Weighted cluster bounds for the Emery model on the CuO₂ plane

Spin-½ holes move on an infinite two-dimensional lattice with sites A, B and C in each cell. A is copper, and the rest oxygen. Each cell's bonds, with the far end's cell offset in brackets, are A–B, A–C, B–A(1,0), C–A(0,1). Coordination numbers are 4 for A, and 2 for B and C.

  H = Σ_bonds [−t T_ij + V n_i n_j] + Σ_sites [U d_i + ε n_i],

with T_ij = Σ_σ (c†_iσ c_jσ + h.c.), n_i = n_i↑ + n_i↓ and d_i = n_i↑ n_i↓. Here t = 1 and V = 0.5; U = 6, ε = 0 on A; U = 3, ε = 3 on B and C. There are n = 5/12 holes per site, or 5/4 per cell, and e is the ground-state energy per site. How well do clusters of 2 to 8 sites bound e from below?

Bounds are rounded outwards (lower ones down, upper ones up), and levels are rounded down unless marked “about”. Unless stated otherwise, gaps and percentages come from the printed numbers.

Single bonds. Sharing each site's terms equally among its bonds writes H − μ Σ n_i, with μ = 1, as a sum of two-site operators h.
  4 per cell (1 = A, 2 = B): h = −T_12 + 0.5 n_1 n_2 + 1.5(d_1 + d_2) − 0.25 n_1 + n_2. Its covalent and two ionic singlets form [[1.25, −√2, −√2], [−√2, 1, 0], [−√2, 0, 3.5]]. With N = 0 to 4 holes the lowest levels are 0, 0.375 − 0.125√89 ≥ −0.8043, −0.5420, 3.625 − 0.125√89 ≥ 2.4457 and 6.5.
A cell has ⟨Σ n_i⟩ = 1.25, so e ≥ [4 × (−0.8043) + 1 × 1.25]/3 ≥ −0.6558.

Upper bounds come from trial states. Uncorrelated sites, filled at random so as to minimize just the on-site terms, have energy 1/3. A Hartree–Fock state (local spins up to 0.35, a net spin of 0.12 per site) gives e ≤ −0.1308. Separate strips holding 15/16 of the bonds, in matrix-product states of bond dimension 120, give e ≤ −0.1491. A gap is the distance from a lower bound to −0.1491, relative to the energy 1/3 + 0.1491 ≈ 0.4824 gained over the uncorrelated sites.

Anderson's clusters. Averaging a ground state over the lattice's symmetries keeps its energy and gives equivalent terms equal means. The equivalent sites are B ~ C. So if a cluster operator h has the same total coefficient, for each type of term, as one cell of H − μ Σ n_i, then 3e − 1.25μ = ⟨h⟩, which is at least the lowest level λ of h over all sectors of particle number and Sᶻ. Each bound has its own best μ, and a cluster's means refer to a mixture of the lowest states of h with the right density. The table gives the lower bound on e when each total is shared equally, and when the shares are optimized. Sites are named by position, so B10 is site B of cell (1,0).
row | sites | shape | bonds | largest sector | equal weights | optimized | gap | seconds
(a) | A00 B00 C00 | path | 2 | 9 | −0.4688 | −0.4688 | 66% | <0.1
(b) | A00 B00 A10 | path | 2 | 9 | −0.4611 | −0.4611 | 65% | <0.1
(c) | B01 C10 A11 B11 | star | 3 | 36 | −0.4038 | −0.4038 | 53% | <0.1
(d) | A00 B00 C00 A01 | path | 3 | 36 | −0.4833 | −0.4217 | 57% | 0.2
(e) | B01 C10 A11 B11 C11 | star | 4 | 100 | −0.3731 | −0.3731 | 46% | <0.1
(f) | A01 B01 C10 A11 B11 C11 | tree | 5 | 400 | −0.3962 | −0.3032 | 32% | 0.6
(g) | B00 B01 A10 B10 C10 A11 B11 | tree | 6 | 1225 | −0.3581 | −0.3137 | 34% | 1
(h) | A01 B01 A10 C10 A11 B11 C11 | tree | 6 | 1225 | −0.3815 | −0.2751 | 26% | 2
(i) | A00 B00 C00 A01 B01 A10 C10 A11 | 8-ring | 8 | 4900 | −0.3153 | −0.3153 | 34% | 2
(j) | A01 B01 A10 C10 A11 B11 C11 A12 | tree | 7 | 4900 | −0.3644 | −0.2566 | 22% | 10
With equal weights (d), (f), (h) and (j) each lose to some smaller cluster. Optimized, (f) with 6 sites beats every equal-weight row. At equal size, optimized (j) beats (i) despite having fewer bonds.

Number the sites as listed, from 1. Row (d) has bonds 12 13 34. Its optimized weights, at μ = 1.55, round to
  h = −0.89 T_12 − 1.3 T_13 − 1.81 T_34 + 5.1 d_1 + 0.9 d_4 + 0.91 d_2 + 5.09 d_3 + 0.53 n_1 n_2 + 2.24 n_1 n_3 − 0.77 n_3 n_4 + 0.02 n_2 + 2.88 n_3 − 1.69 n_1 + 0.14 n_4.
With 0, 1, 2, … holes the lowest levels are about 0.00, −2.43, −3.202, −3.205, −2.89, −0.82, 2.71, 10.91, 22.70. The proved minimum gives e ≥ [−3.2053 + 1.55 × 1.25]/3 = −0.4226. A separate certificate, not shown, has less rounded coefficients, and its own minimum over all particle numbers gives −0.4217.

Row (f) has bonds 12 24 34 45 46. Its optimized weights, at μ = 1.61, round to
  h = −1.49 T_12 − 1.52 T_24 − 0.99(T_34 + T_45 + T_46)/3 + 0.99 d_1 + 5.01 d_4 + 4.03 d_2 + 1.97(d_3 + d_5 + d_6)/3 − 1.7 n_1 n_2 + 0.14 n_2 n_4 + 3.56(n_3 n_4 + n_4 n_5 + n_4 n_6)/3 + 4.89 n_2 − 2.11(n_3 + n_5 + n_6)/3 + 0.31 n_1 − 1.92 n_4.
The levels are about 0.00, −2.46, −2.923, −2.921, −2.83, −2.87, −2.69, −2.63, −2.44, −0.21, 3.69, 11.35, 22.34. The proved minimum gives e ≥ [−2.9226 + 1.61 × 1.25]/3 ≥ −0.3034. A separate certificate with less rounded coefficients gives −0.3032.

Row (h) has bonds 12 25 34 45 56 57. In its certificate, at μ = 1.61, h is the sum over rows of the coefficient times the average of the operators.
operators | equal share | mean at equal shares (uncertified) | optimized coefficient, rounded
T_ij, total −4:
  T_12, T_34 | 1/3 | 0.73 | −1.65
  T_25, T_45 | 1/3 | 0.73 | −1.88
  T_56, T_57 | 1/3 | 0.71 | −0.47
d_i on A, total 6:
  d_1, d_3 | 2/3 | 0.01 | 1.13
  d_5 | 1/3 | 0.13 | 4.87
d_i on B and C, total 6:
  d_2, d_4 | 1/2 | 0.01 | 4.86
  d_6, d_7 | 1/2 | 0.003 | 1.14
n_i n_j, total 2:
  n_1 n_2, n_3 n_4 | 1/3 | 0.10 | −1.86
  n_2 n_5, n_4 n_5 | 1/3 | 0.16 | 1.48
  n_5 n_6, n_5 n_7 | 1/3 | 0.07 | 2.38
n_i on B and C, total 2.78:
  n_2, n_4 | 1/2 | 0.25 | 4.45
  n_6, n_7 | 1/2 | 0.15 | −1.67
n_i on A, total −1.61:
  n_1, n_3 | 2/3 | 0.83 | 0.37
  n_5 | 1/3 | 0.90 | −1.98
The levels are about 0.00, −2.45, −2.75, −2.837, −2.839, −2.841, −2.794, −2.76, −2.74, −1.85, −0.69, 1.68, 4.76, 11.45, 22.34. The proved minimum gives e ≥ [−2.8409 + 1.61 × 1.25]/3 ≥ −0.2762. A separate certificate with less rounded coefficients gives −0.2751. Equal weights let ⟨d_5⟩ exceed ⟨d_1⟩ by 0.12, and the optimum brings both to about 0.06.

Reweighting (h) gains 0.1064, or 46% of its gap at equal weights. By the unrounded bounds of separate runs, reweighting only d_i gives 31% of that gain, only n_i n_j gives 14%, only n_i gives 8% and only T_ij gives under 1%. Reweighting all but d_i gives 52%, all but n_i n_j gives 86%, all but n_i gives 60% and all but T_ij gives 84%.

The gap 0.1260 of (h) splits among the terms of H by the difference of their uncertified means:
term | coefficient per site | mean in the bound | in the best trial state | part of the gap
T_ij | −4/3 | 0.66413 | 0.53530 | 0.1718
d_i on A | 2 | 0.06060 | 0.05835 | −0.0045
d_i on B and C | 2 | 0.00544 | 0.00439 | −0.0021
n_i n_j | 2/3 | 0.11219 | 0.11855 | 0.0042
n_i on B and C | 2 | 0.20181 | 0.18005 | −0.0435
These approximate parts add up to 0.1259.

Result: −0.2566 ≤ e ≤ −0.1491, a gap of 22%. The lower bound comes from row (j), by a separate certificate that is not shown. The best mean-field energy found, −0.1308, is too high by 0.0183 to 0.1258.